Entropy of multiple bonds with restricted valence on the square lattice

Each edge of the infinite square lattice has a bond order from 0 to 3, and the four orders at a vertex must sum to 5 or 6. All such assignments have weight 1. Bound κ = lim Z^(1/N), where Z sums these weights on a rectangle of N vertices, with the outgoing edges free. The entropy per vertex is ln κ.

Bounds are rounded outwards (lower ones down, upper ones up), and the gaps between them come from the printed numbers.

Let λₙ and μₙ be the growth factors of Z per row on an open strip and on a cylinder, with rows of n vertices. Building Z column by column instead uses a matrix S that is symmetric, because the weights are mirror symmetric. Rayleigh's principle for S, with half of a strip as trial vector, gives κ^(n−m) ≥ λₙ/λₘ for even m < n, and tr Sⁿ gives κⁿ ≤ μₙ for even n (Calkin–Wilf).

Each growth factor is the top eigenvalue of a transfer matrix T, in which a row stands for the n edges that lead to the next. Rows equivalent under spatial symmetry form one class. Entry (i, j) sums the weights of all rows of class j that can follow one of class i. Rows that are forbidden, or that nothing can follow, are left out.

With no vertices a row is one free edge, so λ₀ = 4.
Strip of 1, on 0, 1, 2, 3: T = [3 5 7 7; 5 7 7 5; 7 7 5 3; 7 5 3 1] maps (40, 45, 42, 31) to (856, 964, 898, 662), so 662/31 ≤ λ₁ ≤ 964/45. Numerically, λ₁ ≈ 21.395.
Strip of 2, on 00, 01, 02, 03, 11, 12, 13, 22, 23, 33: T = [5 12 12 8 9 20 16 13 24 13; 6 15 14 9 10 21 16 12 21 10; 6 14 14 12 8 16 14 8 14 6; 4 9 12 13 4 9 10 4 7 2; 9 20 16 8 13 24 16 13 20 9; 10 21 16 9 12 21 14 10 15 6; 8 16 14 10 8 14 10 6 8 2; 13 24 16 8 13 20 12 9 12 5; 12 21 14 7 10 15 8 6 7 2; 13 20 12 4 9 12 4 5 4 1] maps (39, 40, 33, 21, 45, 41, 29, 41, 32, 27) to (4580, 4694, 3868, 2466, 5296, 4806, 3404, 4804, 3738, 3160), so 3738/32 ≤ λ₂ ≤ 5296/45. Numerically, λ₂ ≈ 117.28.
Cylinder of 2, joined both ways round, on 00, 01, 02, 03, 11, 12, 13, 22, 23, 33: T = [3 4 0 0 5 6 0 7 8 7; 2 5 3 0 3 7 4 4 7 3; 0 3 7 4 0 4 7 0 3 0; 0 0 4 7 0 0 3 0 0 0; 5 6 0 0 7 8 0 7 6 5; 3 7 4 0 4 7 3 3 5 2; 0 4 7 3 0 3 5 0 2 0; 7 8 0 0 7 6 0 5 4 3; 4 7 3 0 3 5 2 2 3 1; 7 6 0 0 5 4 0 3 2 1] maps (190, 158, 72, 17, 216, 162, 64, 200, 131, 142) to (6696, 5567, 2535, 599, 7602, 5693, 2255, 7028, 4603, 5010), so 4603/131 ≤ μ₂ ≤ 5010/142. Numerically, μ₂ ≈ 35.191.

Each eigenvalue lies between a Rayleigh quotient and the largest ratio (Tv)ᵢ/vᵢ of a positive vector (Collatz–Wielandt), and what follows uses those enclosures unrounded, or the exact values. The table takes the best m, and gives the least gap so far in ln κ over the entropy, Δ ≈ 1.71 per vertex. The time at n = 5 includes finding μ₅.
n | m | κ ≥ | κ ≤ | gap/Δ | time
1 | 0 | 5.3487 | – | – | <0.01 s
2 | 0 | 5.4147 | 5.9323 | 5.3% | <0.01 s
3 | 2 | 5.5029 | – | 4.4% | <0.01 s
4 | 2 | 5.5073 | 5.5692 | 0.65% | <0.01 s
5 | 4 | 5.5148 | – | 0.57% | 0.03 s
6 | 4 | 5.5154 | 5.5290 | 0.14% | 0.1 s
7 | 6 | 5.5165 | – | 0.13% | 0.1 s
8 | 6 | 5.5166 | 5.5205 | 0.041% | 3 s
9 | 8 | 5.5168 | – | 0.039% | 3 s

Parity matters here: μ₃^(1/3) = 5.404 is below κ.

Altogether 5.5168 ≤ κ ≤ 5.5205, so 1.70779 ≤ ln κ ≤ 1.70847. With activities exp(∓0.1/2) for state 3, μ₈ gives κ ≤ 5.4338 and κ ≤ 5.6110. By convexity, with κ ≥ 5.5168, its share ρ of the edges obeys 0.151 ≤ ρ ≤ 0.170.